Ground-state conditions on ⟨ZZ⟩ for the transverse-field Ising ferromagnet on a 1/8-depleted body-centred cubic lattice, h = 3

Spins 1/2 with Pauli matrices X, Y, Z sit on an infinite body-centred cubic lattice with 1/8 of its sites removed. Its 3D cell has seven sites (A1 to A3, B1 to B4), and B1(0,1,0) is B1 shifted by (0,1,0) cells. Each cell's 24 bonds are equivalent, with J = −1: A1–B1, A1–B1(0,1,0), A1–B2, A1–B2(1,0,0), A1–B3, A1–B3(0,0,−1), A1–B4(0,0,−1), A1–B4(1,1,0), A2–B1(−1,0,0), A2–B1(0,1,1), A2–B2, A2–B2(0,0,1), A2–B3, A2–B3(−1,0,0), A2–B4, A2–B4(0,1,0), A3–B1, A3–B1(−1,0,0), A3–B2, A3–B2(0,−1,0), A3–B3, A3–B3(−1,−1,−1), A3–B4, A3–B4(0,0,−1).
H = Σ J ZᵢZⱼ − h Σ Xᵢ counts each bond once, with h = 3. Bound z, the mean of ⟨ZZ⟩ over the bonds, from both sides, for every periodic state that has the least energy per site, e.

Bounds and ranges are rounded outwards (lower ends down, upper ends up). Widths and percentages come from the printed numbers.

Let z be the mean of ⟨ZZ⟩ over the bonds and x(A), x(B) those of ⟨X⟩ over each letter's sites. Then e = −(24/7)z − (9/7)x(A) − (12/7)x(B). A ground state is stationary, ⟨[H, O]⟩ = 0 for any local O. It is also stable, ⟨P†[H, P]⟩ ≥ 0, as no local operator P can lower its energy (Bratteli–Kishimoto–Robinson). Both conditions are linear in the state, so they survive averaging over symmetries.

Call A1 site 0 and its neighbours B1, B2, B3, B1(0,1,0), B2(1,0,0), B3(0,0,−1), B4(0,0,−1), B4(1,1,0) sites 1 to 8. Then
  [H, Z₀]/2i = 3Y₀
  [H, Y₀]/2i = −3Z₀ + X₀Z₁ + X₀Z₂ + X₀Z₃ + X₀Z₄ + X₀Z₅ + X₀Z₆ + X₀Z₇ + X₀Z₈
For P = aZ₀ + ibY₀, stability reads a²(3x(A)) + 2ab(3) + b²(3x(A) + 8z) ≥ 0 for all real a and b. So x(A) > 0 and, since |⟨ZZ⟩| ≤ 1, the determinant gives 3x(A)² + 8x(A) ≥ 3. That alone proves x(A) ≥ 0.333.
Stationarity of Y₀Z₁, with equivalent strings merged, is
  x(A) + 3⟨Y₀Y₁⟩ − 3z + 2⟨X₀Z₁Z₂⟩ + ⟨X₀Z₁Z₃⟩ + ⟨X₀Z₁Z₄⟩ + 2⟨X₀Z₁Z₅⟩ + ⟨X₀Z₁Z₆⟩ = 0.

Any state bounds e from above. These repeat a unit along the given cell vectors, perhaps with commuting or disjoint gates on top, so that interval arithmetic can evaluate them on the infinite lattice.
optimized unit | repeated by | e ≤
seven unentangled spins | (1,0,0) (0,1,0) (0,0,1) | −4.0939
seven spins with 24 commuting gates exp(−iθSᶻSᶻ), one a bond, in local axes | (1,0,0) (0,1,0) (0,0,1) | −4.0989
two 14-site clusters | (2,2,0) (1,0,1) (0,1,1) | −4.0964
one 14-site cluster joined by two 4-site and two 3-site gates | (1,1,0) (1,0,1) (0,1,1) | −4.0977

The matrix ⟨P†Q⟩ over any list of operators is positive semidefinite in every state. A ground state averaged over symmetries keeps its energy, so entries can be equated under translations and 48 point operations, and many vanish or coincide by spin symmetries and time reversal. Optimizing over the remaining entries, or moments, is a semidefinite program, whose dual certificate is verified in interval arithmetic. Lists are centred on A1 and B1, with 1 included, and reach is the sum of an operator's sites' distances from the centre, in bonds. This positivity uses X, Y, Z to reach 3 (255+219); H's own bond strings to reach 3 (48+48); other Pauli strings on bonds to reach 1 (64+48). Stability uses X, Y, Z to reach 1 (27+21); bond strings to reach 1 (72+54). The equations come from those short products O of two listed operators whose commutator needs no new moment. Each row minimizes and maximizes z, and also e where no trial energy is assumed.
row | constraints | moments | equations | z | width, of the possible 2 | e | seconds for z
1 | positivity, and e at most the unentangled state's | 873 | 0 | 0.742 to 0.850 | 5.4% | ≥ −4.1061 | 4
2 | positivity, and e at most the best trial state's | 873 | 0 | 0.756 to 0.839 | 4.2% | ≥ −4.1061 | 3
3 | positivity and stationarity, with no trial state | 873 | 20 | −0.829 to 0.829 | 83% | −4.1057 to 4.1057 | 2
4 | row 3, and stability for P on one site | 873 | 20 | 0.081 to 0.810 | 36% | −4.1057 to −3.0133 | 4
5 | row 3, and stability for sums of one-site operators | 873 | 20 | 0.141 to 0.808 | 33% | −4.1057 to −3.1633 | 4
6 | row 5, with bond strings in those sums | 1077 | 44 | 0.164 to 0.805 | 32% | −4.1039 to −3.2398 | 6
7 | row 6 without stationarity | 1077 | 0 | 0.146 to 0.805 | 33% | −4.1047 to −3.2157 | 6
8 | row 6, and e at most the best trial state's | 1077 | 44 | 0.792 to 0.805 | 0.65% | ≥ −4.1039 | 6
9 | row 8 with longer lists | 3143 | 179 | 0.798 to 0.804 | 0.30% | ≥ −4.1013 | 53

Row 9 takes other Pauli strings on bonds to reach 3 (384+384) for positivity and X, Y, Z to reach 2 (87+93) for stability. The trial energy alone (row 2) leaves a window of 0.083, stability and stationarity alone (row 6) leave 0.641, and together (row 8) they leave 0.013. With no wavefunction at all, the conditions prove e ≤ −3.2398, which is weaker than even the unentangled state.

The rows' certificates aren't printed. Row 9 gives the best lower bound on e, and a trial state the best upper one. So −4.1013 ≤ e ≤ −4.0989, which is 0.0050 to 0.0074 below the unentangled state's −4.0939. Quantum Monte Carlo on 1512 sites at temperature 1/10 gives an uncertified −4.0999 ± 0.0009.
The result is 0.798 ≤ z ≤ 0.804, from row 9. The unentangled state has 0.808, which is ruled out, and the best trial state has 0.803. Row 8 also bounds other symmetry-averaged means:
mean | proved range
x(A) | 0.400 to 0.414
x(B) | 0.483 to 0.496
ZZ on A1–A3 (2 steps apart) | 0.823 to 0.840
ZZ on A1–A2 (2 steps apart) | 0.823 to 0.841
ZZ on A1–B4 (3 steps apart) | 0.785 to 0.802
ZZ on A1–B1(0,0,−1) (3 steps apart) | 0.782 to 0.803

At other fields, row 6 needs no trial state to give:
h | z | e | width of e's range, relative to its lower end
1 | 0.188 to 0.979 | −3.5031 to −1.3043 | 63%
2 | 0.191 to 0.914 | −3.7275 to −2.2846 | 39%
4 | 0.135 to 0.651 | −4.6349 to −4.1983 | 9.4%
5 | 0.111 to 0.453 | −5.3252 to −5.1656 | 3.0%
7 | 0.078 to 0.105 | −7.1347 to −7.1228 | 0.17%